Interstitial ordering on the simple cubic lattice, with a hard core, V₃, V₄, V₅ and V₆

The infinite simple cubic lattice consists of the integer points (x, y, z), with metric R² = x² + y² + z². Each site has an occupation n = 0 or 1, and H = Σ V nᵢnⱼ, counting each pair once, with couplings labelled by symmetry class. No two particles may form a pair of class 1 or 2. The particles model guest atoms in the tetrahedral holes of an fcc metal, ignoring any lower symmetry of the host.

class | R² | example | pairs per site
1 | 1 | (0,0,0) to (1,0,0) | 3
2 | 2 | (0,0,0) to (1,1,0) | 6
3 | 3 | (0,0,0) to (1,1,1) | 4
4 | 4 | (0,0,0) to (2,0,0) | 3
5 | 5 | (0,0,0) to (2,1,0) | 12
6 | 6 | (0,0,0) to (2,1,1) | 12

Bound the least energy per site E₀ at each filling θ from 0 to close packing, for (V₃, V₄, V₅, V₆) = (3, −2, 2, 2), (8, −4, 5, −4), (4, 1, −3, 3) and (10, 1, 4, −7).

With spatial averages θ = ⟨n⟩ and P = ⟨nᵢnⱼ⟩, the energy per site is E = 4V₃P₃ + 3V₄P₄ + 12V₅P₅ + 12V₆P₆. An inequality that holds in every state of a small cluster can be averaged over all the cluster's symmetry images. That makes it a linear constraint on these moments in any configuration, periodic or not. Below, a, b, c, … are the values on a cluster's sites, in order, and brackets give the classes of their pairs. Coexisting domains of two structures attain the chord between their points (θ, E). Kanamori's method proves a chord to be E₀ by writing E minus the chord as a sum of nonnegative terms.

For (3, −2, 2, 2), E = 12P₃ − 6P₄ + 24P₅ + 24P₆. A search of periodic cells suggests these structures, with moments (θ, P₃, P₄, P₅, P₆):
I: the empty lattice; (0, 0, 0, 0, 0); E = 0
II: particles only at (0,0,0), with periods (2,0,0), (0,2,0), (0,0,2) (8-site cell); (1/8, 0, 1/8, 0, 0); E = −3/4
III: particles only at (0,0,0), with periods (1,1,1), (1,−1,1), (−1,1,1) (4-site cell); (1/4, 1/4, 1/4, 0, 0); E = 3/2

On the tetrahedron a (0,0,0), b (0,1,0), c (2,1,0), d (0,0,1) [ab, ad, bd excluded; bc in class 4; ac in 5; cd in 6], the integer N = a+b−c+d has ⟨N⟩ = 2θ and ⟨N²⟩ = 4θ − 2P₄ − 2P₅ − 2P₆, so N(N−1) ≥ 0 gives L₁ = θ − P₄ − P₅ − P₆ ≥ 0.
Chord I–II is exact, as E + 6θ = 6L₁ + 12P₃ + 30P₅ + 30P₆ ≥ 0.
On the cube a (0,0,0), b (1,0,0), c (0,1,0), d (1,1,0), e (0,0,1), f (1,0,1), g (0,1,1), k (1,1,1), add these lines, whose means follow the arrows:
  −(a + b + c + d + e + f + g + k) → −8θ
  ak + bg + cf + de → 4P₃
Over 13 allowed states the least sum is −1, so L₂ = 1 − 8θ + 4P₃ ≥ 0.
Chord II–III is exact, as E − (18θ − 3) = 6L₁ + 3L₂ + 30P₅ + 30P₆ ≥ 0.
On (0,0,0), (2,0,0), (1,1,1) [ac, bc in 3; ab in 4], (a+b−c)(a+b−c−1) ≥ 0 gives L₃ = θ − 2P₃ + P₄ ≥ 0.
Also 1/4 − θ = (1/2)L₁ + (1/4)L₂ + (1/2)L₃ + (1/2)P₅ + (1/2)P₆, so III is close-packed.

So at chemical potential μ the ground state has θ = 1/8 for −6 < μ < 18. A linear program at fixed θ also bounds E₀, starting from the range that the one-site moment leaves each term alone (Fréchet's inequalities). The table gives its bound at the θ of II and III as larger clusters are admitted, and the worst gap there, relative to |E| = 3/2 of III.

θ | 1/8 | 1/4 | gap
each term alone (Fréchet) | −3/4 | −3/2 | 200%
plus L on ≤ 3 sites | −3/4 | −3/2 | 200%
plus L on ≤ 4 sites | −3/4 | −3/2 | 200%
plus L on ≤ 8 sites | −3/4 | 3/2 | 0

For (8, −4, 5, −4), E = 32P₃ − 12P₄ + 60P₅ − 48P₆. The candidates are:
I: θ = 0, E = 0
IV: particles only at (0,0,0), with periods (2,0,0), (0,2,0), (1,1,2) (8-site cell); (1/8, 0, 1/12, 0, 1/24); E = −3
III: θ = 1/4, E = 5

On a (−1,−1,−1), b (0,0,0), c (1,0,0), d (0,1,0), e (0,0,1) [bc, bd, be, cd, ce, de excluded; ab in 3; ac, ad, ae in 6], N = b+c+d+e−a has ⟨N⟩ = 3θ and ⟨N²⟩ = 5θ − 2P₃ − 6P₆, so N(N−1) ≥ 0 gives L₄ = θ − P₃ − 3P₆ ≥ 0.
Chord I–IV is exact, as E + 24θ = 12L₁ + 12L₄ + 44P₃ + 72P₅ ≥ 0.
Chord IV–III is exact, as E − (64θ − 11) = 12L₁ + 11L₂ + 12L₄ + 72P₅ ≥ 0.
So θ = 1/8 for −24 < μ < 64. At θ = 1/4 the linear program's bound, with Fréchet's inequalities always kept, drops from 5 to −6 without L₂. No other single L matters there.

For (4, 1, −3, 3), E = 16P₃ + 3P₄ − 36P₅ + 36P₆. The candidates are:
I: θ = 0, E = 0
V: particles only at (0,0,0), with periods (2,0,0), (1,2,0), (1,0,2) (8-site cell); (1/8, 0, 1/24, 1/24, 0); E = −11/8
III: θ = 1/4, E = 19/4

On the tetrahedron a (0,0,0), b (2,0,0), c (0,1,0), d (0,0,1) [ac, ad, cd excluded; ab in 4; bc, bd in 5], N = a−b+c+d has ⟨N⟩ = 2θ and ⟨N²⟩ = 4θ − 2P₄ − 4P₅, so N(N−1) ≥ 0 gives L₅ = θ − P₄ − 2P₅ ≥ 0.
On a (0,−1,0), b (−1,0,0), c (0,0,0), d (1,0,0), e (0,1,0), f (0,0,2) [ab, ac, ad, bc, be, cd, ce, de excluded; ae, bd, cf in 4; af, bf, df, ef in 5], L₆ = ⟨bd(1−f) + ae(1−f) + f(1−a)(1−b)(1−c)(1−d)(1−e)⟩ = θ + P₄ − 4P₅ ≥ 0.
Chord I–V is exact, as E + 11θ = 4L₅ + 7L₆ + 16P₃ + 36P₆ ≥ 0.
On a (0,0,0), b (1,0,0), c (2,0,0), d (0,1,0), e (1,1,0), f (0,2,0), g (0,0,1), k (1,0,1), l (0,1,1), m (1,1,1), o (2,1,1), p (1,2,1), r (1,1,2), add:
  −2(a + e + k + l + m + o + p + r) → −16θ
  2am → 2P₃
  2(er + kp + lo) → 6P₄
  −(cg + fg) − 2(bf + cd) → −6P₅
  2(ao + ap + ar + cp + cr + fo + fr) → 14P₆
Over 72 allowed states the least sum is −2, so L₇ = 1 − 8θ + P₃ + 3P₄ − 3P₅ + 7P₆ ≥ 0.
Chord V–III is exact, as E − (49θ − 15/2) = (17/6)L₂ + 11L₅ + (14/3)L₇ + (10/3)P₆ ≥ 0.
So θ = 1/8 for −11 < μ < 49. At θ = 1/4 the linear program's bound drops from 19/4 to 45/16 without L₂. No other single L matters there.

For (10, 1, 4, −7), E = 40P₃ + 3P₄ + 48P₅ − 84P₆. The candidates are:
I: θ = 0, E = 0
VI: particles only where 3x + 5y − z ≡ 0 mod 12 (12-site cell); (1/12, 0, 0, 0, 1/36); E = −7/3
IV: θ = 1/8, E = −13/4
VII: particles only at (0,0,0), (1,1,2), with periods (2,0,0), (0,2,0), (0,0,3) (12-site cell); (1/6, 1/12, 1/9, 0, 1/36); E = 4/3
III: θ = 1/4, E = 43/4

Chord I–VI is exact, as E + 28θ = 28L₄ + 68P₃ + 3P₄ + 48P₅ ≥ 0.
On a (0,0,−1), b (1,0,−1), c (0,1,−1), d (1,1,−1), e (0,−1,0), f (1,−1,0), g (−1,0,0), k (0,0,0), l (1,0,0), m (2,0,0), o (−1,1,0), p (0,1,0), r (1,1,0), s (2,1,0), t (0,2,0), u (1,2,0), v (0,0,1), w (1,0,1), β (0,1,1), γ (1,1,1), add:
  −(e + f + g + m + o + s + t + u) − 2(k + l + p + r) → −16θ
  af + ao + be + bs + cg + cu + dm + dt + ew + fv + gβ + mγ + ov + sw + tγ + uβ → 16P₃
  av + bw + cβ + dγ + ep + fr + gl + km + kt + lu + or + ps → 12P₄
  em + eo + er + fg + fp + fs + gr + gt + ks + ku + lo + lt + mp + mu + ou + st → 16P₅
  −(as + au + bo + bt + cf + cm + de + dg + eγ + fβ + gγ + mβ + ow + sv + tw + uv) − 2(aγ + bβ + cw + dv) → −24P₆
Over 479 allowed states the least sum is −2, so L₈ = 1 − 8θ + 8P₃ + 6P₄ + 8P₅ − 12P₆ ≥ 0.
Chord VI–IV is exact, as E − (−22θ − 1/2) = 26L₄ + (1/2)L₈ + 62P₃ + 44P₅ ≥ 0.
On a (0,0,−1), b (0,−1,0), c (0,0,0), d (1,0,0), e (2,0,0), f (0,1,0), g (1,1,0), k (0,0,1), l (1,0,1), m (0,1,1), o (1,1,1), add:
  −(c + d + e + f + g + k + l + m) → −8θ
  dm + fl + gk → 3P₃
  ce → P₄
  ae + be + ef + ek → 4P₅
  em − (ao + bo) → −P₆
Over 42 allowed states the least sum is −1, so L₉ = 1 − 8θ + 3P₃ + P₄ + 4P₅ − P₆ ≥ 0.
On a (0,0,0), b (1,0,0), c (2,0,0), d (0,1,0), e (1,1,0), f (2,1,0), g (0,2,0), k (1,2,0), l (2,2,0), m (0,0,1), o (1,0,1), p (2,0,1), r (0,1,1), s (1,1,1), t (2,1,1), u (1,2,1), add:
  −3(a + c + m + p + r + t) − 4(d + f + o + u) − 6(b + e + s) → −52θ
  3(as + br + bt + cs + em + ep) + 2(do + du + fo + fu) → 26P₃
  2(df + ou) → 4P₄
  4bu + 2(mu + pu) + af + cd + dl + dt + fg + fr − 2ko → 12P₅
  2(au + cu) + dp + fm − (go + lo) → 4P₆
Over 144 allowed states the least sum is −6, so L₁₀ = 3 − 26θ + 13P₃ + 2P₄ + 6P₅ + 2P₆ ≥ 0.
Chord IV–VII is not proved: E − (110θ − 545/32) = (413/32)L₂ + (57/2)L₄ + (3/4)L₉ + (9/8)L₁₀ + (153/4)P₅ ≥ 0 falls 1/32 short, at moments (5/32, 1/16, 3/32, 0, 1/32) for which no structure was found.
Chord VII–III is exact, as E − (113θ − 35/2) = (29/2)L₂ + 27L₄ + 3L₉ + 36P₅ ≥ 0.
So θ = 1/12 for −28 < μ < −22. This leaves out the structures next to an unproved chord.

The searches whose results were kept took 0.7 s, with candidate clusters and inequalities already listed.